Rydberg blockade on a 20-site patch of the honeycomb lattice, at detuning Δ = 1.5

20 atoms sit on a triangular grid of spacing 1 (dots are empty):
   .   1   2   .   3
 4   5   .   6   7
   .   8   9   .  10
 .  11   .  12  13
   .  14  15   .  16
17  18   .  19  20
A radius of 2.3 blockades 74 pairs. No such pair may be doubly excited. In units of half the Rabi frequency, H = −Σ σˣᵢ − Δk on the allowed configurations, where k counts excited atoms and Δ = 1.5. Bound the lowest energy E₀.

Bounds, including those on Hψ/ψ, ⟨k⟩ and the cliques' levels, are rounded outwards (lower ones down, upper ones up). Widths come from the printed bounds.

Keeping the blockade only inside the cliques {1,2,5,6,8,9}, {3,7,10}, {4}, {11,14,17,18}, {12,13,15,16,19,20} enlarges the space, which can only lower the energy. Each clique is then a superatom whose drive grows as √size, with lowest level −(1.5 + √(2.25 + 4×6))/2 > −3.312, −(1.5 + √(2.25 + 4×4))/2 > −2.887, −(1.5 + √(2.25 + 4×3))/2 > −2.638 and −(1.5 + √(2.25 + 4×1))/2 = −2, so E₀ ≥ −2×3.312 − 2.887 − 2.638 − 2 = −14.149.

Off-diagonal elements are ≤ 0, so E₀ ≥ min Hψ/ψ for any ψ > 0 (Barta). The N(k) configurations with k excitations leave at most F(k) atoms free to be excited. Take ψ = 0.72ᵏ. Then Hψ/ψ (last column) is lowest for an excited set that leaves the most free:
k | N | such a set | its free atoms | F | −k/0.72 − 1.5k − 0.72F ≥
0 | 1 | {} | {1…20} | 20 | −14.4
1 | 20 | {17} | {1…10,12,13,15,16,19,20} | 16 | −14.41
2 | 116 | {4,17} | {2,3,6,7,9,10,12,13,15,16,19,20} | 12 | −14.42
3 | 237 | {2,4,17} | {10,12,13,15,16,19,20} | 7 | −13.71
4 | 151 | {2,4,10,17} | {15,19,20} | 3 | −13.72
5 | 10 | {2,4,10,14,20} | {} | 0 | −14.45
So this ψ gives E₀ ≥ −14.45. From above, ψ = 0.75ᵏ weights the rows by N×0.5625ᵏ ≈ 1, 11.3, 36.7, 42.2, 15.1, 0.563. The unrounded weights give ⟨k⟩ ≥ 2.569, so E₀ ≤ −(1.5 + 2/0.75)⟨k⟩ ≤ −10.70.

Now let ψ be any function of k. Barta gives E₀ ≥ −13.96 if every ratio r(k) = ψ(k+1)/ψ(k) has F(k)r(k) ≤ 13.96 − 1.5k − k/r(k−1). Rounding each down:
  r(0) = 13.96/20 → 0.698
  r(1) = (13.96 − 1.5 − 1/0.698)/16 → 0.689
  r(2) = (13.96 − 3 − 2/0.689)/12 → 0.671
  r(3) = (13.96 − 4.5 − 3/0.671)/7 → 0.712
  r(4) = (13.96 − 6 − 4/0.712)/3 → 0.78
and finally 13.96 − 7.5 − 5/0.78 ≈ 0.050 ≥ 0. This is a tridiagonal eigenproblem with squared off-diagonals (k+1)F(k) = 20, 32, 36, 28, 15. Rayleigh's upper bound replaces F(k) by its mean (k+1)N(k+1)/N(k), giving 20, 2²×116/20 ≈ 23.2, 3²×237/116 ≈ 18.4, 4²×151/237 ≈ 10.2, 5²×10/151 ≈ 1.66.

Barta's and Rayleigh's bounds, each optimized separately, with parameters counted after symmetry and widths relative to the 3.9306 that driving provably gains below −7.5:
  ψ(k), from the two tridiagonal eigenvalues (5 parameters): [−13.9511, −10.7987], 80%
  a factor per excited atom (20 parameters): [−13.2948, −11.2840], 51%
  × a function of k (24 parameters): [−12.5297, −11.3219], 31%
  × a factor per free atom (42 parameters, 0.3 s): [−11.7448, −11.4203], 8.3%
  × pair factors at distance 2 in the blockade graph (112 parameters, 1 s): [−11.6211, −11.4234], 5.0%
  eigenvector (all 535 configurations): [−11.4307, −11.4306]

Eigenvectors also give E₀ ≥ −10.6926 at Δ = 1.25 and −12.2444 at 1.75. By concavity in Δ, the ground state's ⟨k⟩ lies between 4(11.4306 − 10.6926) = 2.952 and 4(12.2444 − 11.4306) = 3.2552.